The Jordan–Wigner solution of the XY model in a field on a square

Each site has a spin ½ with Pauli matrices X, Y, Z, and a string is a product of these. Enclose the lowest eigenvalue E₀ of
  (a) H = −3X₁X₂ − 3X₂X₃ − 3X₃X₄ − 3X₁X₄ − Y₁Y₂ − Y₂Y₃ − Y₃Y₄ − Y₁Y₄ − 3Z₁ − 3Z₂ − 3Z₃ − 3Z₄
  (b) H = −X₁X₂ − X₂X₃ − X₃X₄ − X₁X₄ − Y₁Y₂ − Y₂Y₃ − Y₃Y₄ − Y₁Y₄ − 2Z₁ − 2Z₂ − 2Z₃ − 2Z₄
  (c) H = X₁X₂ + X₂X₃ + X₃X₄ + X₁X₄ − Y₁Y₂ − Y₂Y₃ − Y₃Y₄ − Y₁Y₄ − Z₁ − Z₂ − Z₃ − Z₄

Bounds, including intermediate ones, are rounded outwards (lower ones down, upper ones up). Percentages come from the rounded numbers as printed.

(a) Let aⱼ = Z₁⋯Zⱼ₋₁Xⱼ and bⱼ = Z₁⋯Zⱼ₋₁Yⱼ, which all anticommute and square to 1. The parity Π = Z₁Z₂Z₃Z₄ commutes with H. Then X₁X₂ = ia₂b₁, X₂X₃ = ia₃b₂, X₃X₄ = ia₄b₃, X₁X₄ = −ia₁b₄Π, Y₁Y₂ = ia₁b₂, Y₂Y₃ = ia₂b₃, Y₃Y₄ = ia₃b₄, Y₁Y₄ = −ia₄b₁Π, Z₁ = −ia₁b₁, Z₂ = −ia₂b₂, Z₃ = −ia₃b₃, Z₄ = −ia₄b₄. So H = Σ Mⱼₖ iaⱼbₖ in each sector. Rotating the a's and the b's separately makes M diagonal, so the levels are Σ ±ε over its singular values ε. The level −Σε has Π = sign det M, and each change of a sign flips Π.

For Π = 1, M = [[3, −1, 0, 3], [−3, 3, −1, 0], [0, −3, 3, −1], [1, 0, −3, 3]] and MMᵀ = [[19, −12, 0, 12], [−12, 19, −12, 0], [0, −12, 19, −12], [12, 0, −12, 19]], with characteristic polynomial x⁴ − 76x³ + 1590x² − 5548x + 5329 = (x² − 38x + 73)². Its roots x = ε² give
  ε² = 19 − 12√2, so 1.424 < ε < 1.425, twice
  ε² = 19 + 12√2, so 5.997 < ε < 5.998, twice
As det M = 73, no mode need be excited. The lowest level is at least −1.425 − 1.425 − 5.998 − 5.998 = −14.846 and at most −14.842.

For Π = −1, M = [[3, −1, 0, −3], [−3, 3, −1, 0], [0, −3, 3, −1], [−1, 0, −3, 3]] and MMᵀ = [[19, −12, 6, −12], [−12, 19, −12, 6], [6, −12, 19, −12], [−12, 6, −12, 19]], with characteristic polynomial x⁴ − 76x³ + 1518x² − 9724x + 8281 = (x − 49)(x − 13)²(x − 1). Its roots x = ε² give
  ε² = 49, so ε = 7
  ε² = 13, so ε = √13, twice
  ε² = 1, so ε = 1
As det M = −91, no mode need be excited. The lowest level is −1 − √13 − √13 − 7 = −8 − 2√13 ≈ −15.2111.

So E₀ = −8 − 2√13 ≈ −15.2111, and the ground state has Π = −1. The term-by-term bound, −28, is 84% too low.

(b) For Π = 1, M = [[2, −1, 0, 1], [−1, 2, −1, 0], [0, −1, 2, −1], [1, 0, −1, 2]] and MMᵀ = [[6, −4, 0, 4], [−4, 6, −4, 0], [0, −4, 6, −4], [4, 0, −4, 6]], with characteristic polynomial x⁴ − 24x³ + 152x² − 96x + 16 = (x² − 12x + 4)². Its roots x = ε² give
  ε² = 6 − 4√2, so 0.585 < ε < 0.586, twice
  ε² = 6 + 4√2, so 3.414 < ε < 3.415, twice
As det M = 4, no mode need be excited. The lowest level is at least −0.586 − 0.586 − 3.415 − 3.415 = −8.002 and at most −7.998.

For Π = −1, M = [[2, −1, 0, −1], [−1, 2, −1, 0], [0, −1, 2, −1], [−1, 0, −1, 2]] and MMᵀ = [[6, −4, 2, −4], [−4, 6, −4, 2], [2, −4, 6, −4], [−4, 2, −4, 6]], with characteristic polynomial x⁴ − 24x³ + 144x² − 256x = x(x − 16)(x − 4)². Its roots x = ε² give
  ε² = 16, so ε = 4
  ε² = 4, so ε = 2, twice
  ε² = 0, so ε = 0
As det M = 0, a zero mode fixes the parity at no cost. The lowest level is −2 − 2 − 4 = −8.

So −8.002 ≤ E₀ ≤ −8.000, and these bounds do not separate the two parities. The term-by-term bound, −16, is 100% deeper than this lower bound.

(c) For Π = 1, M = [[1, −1, 0, −1], [1, 1, −1, 0], [0, 1, 1, −1], [1, 0, 1, 1]] and MMᵀ = [[3, 0, 0, 0], [0, 3, 0, 0], [0, 0, 3, 0], [0, 0, 0, 3]], with characteristic polynomial x⁴ − 12x³ + 54x² − 108x + 81 = (x − 3)⁴. Its roots x = ε² give
  ε² = 3, so ε = √3, four times
As det M = 9, no mode need be excited. The lowest level is −√3 − √3 − √3 − √3 = −4√3 ≈ −6.9282.

For Π = −1, M = [[1, −1, 0, 1], [1, 1, −1, 0], [0, 1, 1, −1], [−1, 0, 1, 1]] and MMᵀ = [[3, 0, −2, 0], [0, 3, 0, −2], [−2, 0, 3, 0], [0, −2, 0, 3]], with characteristic polynomial x⁴ − 12x³ + 46x² − 60x + 25 = (x − 5)²(x − 1)². Its roots x = ε² give
  ε² = 5, so ε = √5, twice
  ε² = 1, so ε = 1, twice
As det M = 5, the lowest mode must be excited. The lowest level is −1 − √5 − √5 + 1 = −2√5 ≈ −4.4721.

So E₀ = −4√3 ≈ −6.9282, and the ground state has Π = 1. The term-by-term bound, −12, is 73% too low.